Consistent marginals for the spin-3/2 Heisenberg bond-alternating chain with a field along z

Each cell n ∈ ℤ has spins aₙ and bₙ of length 3/2 (ħ = 1), and

H = Σₙ [aₙ·bₙ + 2 bₙ·aₙ₊₁ − 0.75 (aᶻₙ + bᶻₙ)].

Bound the ground-state energy per cell, e, by requiring a cluster's density matrix to look translation invariant.

Gaps and percentages come from the printed, rounded numbers, unless stated otherwise.

On the consecutive sites a₁, b₁, a₂, b₂, a₃ (written a₁…a₃), sharing each term equally among its copies gives

K = (1/2) (a₁·b₁ + a₂·b₂) + b₁·a₂ + b₂·a₃ − (1/4) (aᶻ₁ + aᶻ₂ + aᶻ₃) − (3/8) (bᶻ₁ + bᶻ₂),

whose translates add up to H. The lowest sectors of K begin at −8.967 for total Sᶻ = −½ (155 states), −9.090 for ½ (155) and −9.2023 for 3/2 (135). So e ≥ −9.203 (bounds are verified and rounded outwards). Averaged over translations, the true state has the same reduced density matrix (marginal) on a₁b₁a₂ and a₂b₂a₃, and minimizing ⟨K⟩ under that condition raises the bound to −8.929. To see what matters, each row below requires one more operator to have the same mean on all its copies in the cluster. Each was picked for its gain and simplicity, from up to 13 tried at that step.

operator | copies' means in the previous optimal density matrix | e ≥ | part of the full gain so far | lost if only this row is dropped (from unrounded values)
aᶻₙ | 1.19, 0.77, 0.65 | −9.105 | 36% | 10%
aₙ·bₙ | −2.82, −2.19 | −9.010 | 70% | 11%
bₙ·aₙ₊₁ | −3.15, −3.32 | −8.975 | 83% | 15%
(aᶻₙ)² | 0.56, 1.14, 1.01 | −8.964 | 87% | 5%
aᶻₙbˣₙaˣₙ₊₁ + aᶻₙbʸₙaʸₙ₊₁ | −0.47, −0.58 | −8.958 | 89% | 5%
aᶻₙ(aᶻₙ₊₁)² | 0.406, 0.474 | −8.954 | 91% | 2%
aˣₙbˣₙaᶻₙ₊₁ + aʸₙbʸₙaᶻₙ₊₁ | −0.48, −0.33 | −8.950 | 92% | 2%

The multipliers of these conditions add terms that cancel between translates. Rounded, they give the certificate

K′ = 0.32 a₁·b₁ + 0.68 a₂·b₂ + 1.44 b₁·a₂ + 0.56 b₂·a₃ + 0.66 aᶻ₁ − 1.41 aᶻ₂ − 0.375 bᶻ₁ − 0.375 bᶻ₂ − 0.02 (aᶻ₁)² + 0.04 (aᶻ₂)² − 0.02 (aᶻ₃)² + 0.22 (aᶻ₁bˣ₁aˣ₂ + aᶻ₁bʸ₁aʸ₂) − 0.22 (aᶻ₂bˣ₂aˣ₃ + aᶻ₂bʸ₂aʸ₃) − 0.12 aᶻ₁(aᶻ₂)² + 0.12 aᶻ₂(aᶻ₃)² − 0.06 (aˣ₁bˣ₁aᶻ₂ + aʸ₁bʸ₁aᶻ₂) + 0.06 (aˣ₂bˣ₂aᶻ₃ + aʸ₂bʸ₂aᶻ₃).

The lowest sectors of K′ begin at −8.943 for total Sᶻ = −½, −8.950 for ½ and −8.9561 for 3/2. So e ≥ −8.957. The last row's −8.950 uses the multipliers before rounding, and the full −8.929 uses all the conditions, in separate certificates.

Matrix-product states of bond dimension χ give e ≤ −8.329 (χ = 2), −8.689 (χ = 4), −8.746 (χ = 8), −8.753 (χ = 16) and −8.754 (χ = 32). The best product state found has −6.844, so the correlation energy is about 1.910. The table's three lower bounds impose no condition, equal means for the terms of H, and equal marginals. The gap from the third to −8.754 is given relative to the correlation energy.

best cluster tried of each length | states | no condition | terms of H | marginals | gap | time
a₁b₁a₂ | 64 | −9.456 | −9.327 | −9.323 | 30% | 0.4 s
b₁…a₃ | 256 | −9.182 | −9.182 | −9.182 | 22% | 0.2 s
a₁…a₃ | 1024 | −9.203 | −8.972 | −8.929 | 9.2% | 3 s

Hence −8.929 ≤ e ≤ −8.754. The lower bound comes from the marginals on a₁…a₃, by a separate certificate that is not printed. On a₁…a₃, operators outside H close 20% of the gap left at −8.972.

uncertified mean | optimum on 5 spins | trial state
aₙ·bₙ | −2.394 | −2.248
bₙ·aₙ₊₁ | −3.242 | −3.211
aᶻₙ | 0.100 | 0.057
bᶻₙ | −0.033 | 0.057
(aᶻₙ)² | 1.197 | 1.153
aᶻₙbˣₙaˣₙ₊₁ + aᶻₙbʸₙaʸₙ₊₁ | −0.201 | −0.159
aᶻₙ(aᶻₙ₊₁)² | 0.163 | 0.089
aˣₙbˣₙaᶻₙ₊₁ + aʸₙbʸₙaᶻₙ₊₁ | −0.170 | −0.167

The optimum has entropy 1.96 bits on a₁…a₃ but 2.56 on a₁b₁a₂, a drop that no translation-invariant state can have.

With coefficient g on O = aᶻₙ + bᶻₙ, equal marginals within a₁…a₃ and freshly optimized trial states with χ ≤ 16 give:

g | e ≥ | e ≤ | product state | gap | ⟨O⟩ at the optimum | in the trial state
−0.375 | −8.912 | −8.726 | −6.773 | 9.5% | 0.024 | 0.028
−0.75 | −8.929 | −8.753 | −6.844 | 9.2% | 0.067 | 0.114
−1.125 | −8.971 | −8.813 | −6.961 | 8.5% | 0.181 | 0.206
−1.5 | −9.065 | −8.909 | −7.125 | 8.7% | 0.307 | 0.306
−2.25 | −9.374 | −9.218 | −7.594 | 9.6% | 0.518 | 0.521